An exotic atom with one p̄, one K⁻ and two μ⁻ around a charge 8

One p̄, one K⁻ and two μ⁻, with masses rounded to 9, 14/3 and 1, move in the continuum around a fixed point charge, with Coulomb forces alone: H = Σ (pᵢ²/(2mᵢ) − 8/rᵢ) + Σ 1/rᵢⱼ. The μ⁻ are spin-½ fermions. Bound the lowest energy E.

Final and intermediate bounds are rounded outwards (lower ones down, upper ones up). Gaps come from the printed bounds.

1. No repulsion. The 1s orbitals have exponents 72, 112/3 and 8 and energies −288, −448/3 and −32, so E ≥ −288 − 448/3 − 2·32 = −1504/3 ≥ −501.34.

2. Pair projections. By Cauchy–Schwarz, 1/rᵢⱼ is at least 1/⟨rᵢⱼ⟩ times the projector on both being in 1s. For 1s exponents a and b, ⟨r⟩ = 3/(2a) + 3/(2b) − (3a² + 7ab + 3b²)/(2(a + b)³). With lengths in units of 1/8:
p̄K⁻: ⟨r⟩ = 3/18 + 3/(28/3) − (3·9² + 7·9·(14/3) + 3·(14/3)²)/(2·(41/3)³) ≤ 0.3702, and 8/0.3702 ≥ 21.609
p̄μ⁻: ⟨r⟩ = 3/18 + 3/2 − (3·9² + 7·9 + 3·1²)/(2·10³) ≤ 1.513, and 8/1.513 ≥ 5.287
K⁻μ⁻: ⟨r⟩ = 3/(28/3) + 3/2 − (3·(14/3)² + 7·(14/3) + 3·1²)/(2·(17/3)³) ≤ 1.544, and 8/1.544 ≥ 5.181
μ⁻μ⁻: ⟨r⟩ = 35/16 ≤ 2.188, and 8/2.188 ≥ 3.656
Leaving 1s costs at least 216 for p̄, 112 for K⁻ and 24 for μ⁻. The projectors commute, so it's enough to list the extra energy by how many of each species stay in 1s:
(1, 1, 2): 21.609 + 2·5.287 + 2·5.181 + 3.656 = 46.201
(1, 1, 1): 24 + 21.609 + 5.287 + 5.181 = 56.077
(1, 0, 2): 112 + 2·5.287 + 3.656 = 126.23
(0, 1, 2): 216 + 2·5.181 + 3.656 = 230.018
In all other cases the excitations alone cost more than the first row. The least is at (1, 1, 2), so E ≥ −1504/3 + 46.201 ≥ −455.14.

3. A trial state. The orbital e^(−ar) has ⟨p²⟩ = a² and ⟨1/r⟩ = a, and repels e^(−br) by ab(a² + 3ab + b²)/(a + b)³. Use e^(−71r) for p̄, e^(−34r) for K⁻ and e^(−6r) for μ⁻, with opposite spins for the two μ⁻.
p̄: 71²/18 − 8·71 ≤ −287.94
K⁻: 34²/(28/3) − 8·34 ≤ −148.14
μ⁻: 6²/2 − 8·6 = −30
p̄K⁻: ⟨1/r⟩ = 71·34·(71² + 3·71·34 + 34²)/105³ ≤ 28.025
p̄μ⁻: ⟨1/r⟩ = 71·6·(71² + 3·71·6 + 6²)/77³ ≤ 5.930
K⁻μ⁻: ⟨1/r⟩ = 34·6·(34² + 3·34·6 + 6²)/40³ ≤ 5.751
μ⁻μ⁻: ⟨1/r⟩ = 5·6/8 = 3.75
E ≤ −287.94 − 148.14 − 2·30 + 28.025 + 2·5.930 + 2·5.751 + 3.75 ≤ −440.94.

Result: −455.14 ≤ E ≤ −440.94. The gap is 23.5% of the trial energy's rise above step 1, 60.4. The trial orbitals correspond to charges of about 7.89 for p̄, 7.29 for K⁻ and 6.00 for μ⁻.

Second case. One p̄, one K⁻ and two μ⁻, with masses rounded to 9, 14/3 and 1, move in the continuum around a fixed point charge, with Coulomb forces alone: H = Σ (pᵢ²/(2mᵢ) − 10/rᵢ) + Σ 1/rᵢⱼ.

1. No repulsion. The 1s orbitals have exponents 90, 140/3 and 10 and energies −450, −700/3 and −50, so E ≥ −450 − 700/3 − 2·50 = −2350/3 ≥ −783.34.

2. Pair projections. With lengths in units of 1/10:
p̄K⁻: ⟨r⟩ = 3/18 + 3/(28/3) − (3·9² + 7·9·(14/3) + 3·(14/3)²)/(2·(41/3)³) ≤ 0.3702, and 10/0.3702 ≥ 27.012
p̄μ⁻: ⟨r⟩ = 3/18 + 3/2 − (3·9² + 7·9 + 3·1²)/(2·10³) ≤ 1.513, and 10/1.513 ≥ 6.609
K⁻μ⁻: ⟨r⟩ = 3/(28/3) + 3/2 − (3·(14/3)² + 7·(14/3) + 3·1²)/(2·(17/3)³) ≤ 1.544, and 10/1.544 ≥ 6.476
μ⁻μ⁻: ⟨r⟩ = 35/16 ≤ 2.188, and 10/2.188 ≥ 4.570
Leaving 1s costs at least 337.5 for p̄, 175 for K⁻ and 37.5 for μ⁻.
(1, 1, 2): 27.012 + 2·6.609 + 2·6.476 + 4.570 = 57.752
(1, 1, 1): 37.5 + 27.012 + 6.609 + 6.476 = 77.597
(1, 0, 2): 175 + 2·6.609 + 4.570 = 192.788
(0, 1, 2): 337.5 + 2·6.476 + 4.570 = 355.022
In all other cases the excitations alone cost more than the first row. The least is at (1, 1, 2), so E ≥ −2350/3 + 57.752 ≥ −725.59.

3. A trial state. Use e^(−90r) for p̄, e^(−44r) for K⁻ and e^(−8r) for μ⁻, with opposite spins for the two μ⁻.
p̄: 90²/18 − 10·90 = −450
K⁻: 44²/(28/3) − 10·44 ≤ −232.57
μ⁻: 8²/2 − 10·8 = −48
p̄K⁻: ⟨1/r⟩ = 90·44·(90² + 3·90·44 + 44²)/134³ ≤ 36.070
p̄μ⁻: ⟨1/r⟩ = 90·8·(90² + 3·90·8 + 8²)/98³ ≤ 7.898
K⁻μ⁻: ⟨1/r⟩ = 44·8·(44² + 3·44·8 + 8²)/52³ ≤ 7.651
μ⁻μ⁻: ⟨1/r⟩ = 5·8/8 = 5
E ≤ −450 − 232.57 − 2·48 + 36.070 + 2·7.898 + 2·7.651 + 5 ≤ −706.40.

Result: −725.59 ≤ E ≤ −706.40. The gap is 24.9% of the trial energy's rise above step 1, 76.94. The trial orbitals correspond to charges of about 10.0 for p̄, 9.43 for K⁻ and 8.00 for μ⁻.

Third case. One p̄, one K⁻ and two μ⁻, with masses rounded to 9, 14/3 and 1, move in the continuum around a fixed point charge, with Coulomb forces alone: H = Σ (pᵢ²/(2mᵢ) − 12/rᵢ) + Σ 1/rᵢⱼ.

1. No repulsion. The 1s orbitals have exponents 108, 56 and 12 and energies −648, −336 and −72, so E ≥ −648 − 336 − 2·72 = −1128.

2. Pair projections. With lengths in units of 1/12:
p̄K⁻: ⟨r⟩ = 3/18 + 3/(28/3) − (3·9² + 7·9·(14/3) + 3·(14/3)²)/(2·(41/3)³) ≤ 0.3702, and 12/0.3702 ≥ 32.41
p̄μ⁻: ⟨r⟩ = 3/18 + 3/2 − (3·9² + 7·9 + 3·1²)/(2·10³) ≤ 1.513, and 12/1.513 ≥ 7.93
K⁻μ⁻: ⟨r⟩ = 3/(28/3) + 3/2 − (3·(14/3)² + 7·(14/3) + 3·1²)/(2·(17/3)³) ≤ 1.544, and 12/1.544 ≥ 7.77
μ⁻μ⁻: ⟨r⟩ = 35/16 ≤ 2.188, and 12/2.188 ≥ 5.48
Leaving 1s costs at least 486 for p̄, 252 for K⁻ and 54 for μ⁻.
(1, 1, 2): 32.41 + 2·7.93 + 2·7.77 + 5.48 = 69.29
(1, 1, 1): 54 + 32.41 + 7.93 + 7.77 = 102.11
(1, 0, 2): 252 + 2·7.93 + 5.48 = 273.34
(0, 1, 2): 486 + 2·7.77 + 5.48 = 507.02
In all other cases the excitations alone cost more than the first row. The least is at (1, 1, 2), so E ≥ −1128 + 69.29 ≥ −1058.8.

3. A trial state. Use e^(−107r) for p̄, e^(−53r) for K⁻ and e^(−10r) for μ⁻, with opposite spins for the two μ⁻.
p̄: 107²/18 − 12·107 ≤ −647.9
K⁻: 53²/(28/3) − 12·53 ≤ −335.0
μ⁻: 10²/2 − 12·10 = −70
p̄K⁻: ⟨1/r⟩ = 107·53·(107² + 3·107·53 + 53²)/160³ ≤ 43.30
p̄μ⁻: ⟨1/r⟩ = 107·10·(107² + 3·107·10 + 10²)/117³ ≤ 9.87
K⁻μ⁻: ⟨1/r⟩ = 53·10·(53² + 3·53·10 + 10²)/63³ ≤ 9.54
μ⁻μ⁻: ⟨1/r⟩ = 5·10/8 = 6.25
E ≤ −647.9 − 335.0 − 2·70 + 43.30 + 2·9.87 + 2·9.54 + 6.25 ≤ −1034.5.

Result: −1058.8 ≤ E ≤ −1034.5. The gap is 26.0% of the trial energy's rise above step 1, 93.5. The trial orbitals correspond to charges of about 11.9 for p̄, 11.4 for K⁻ and 10.0 for μ⁻.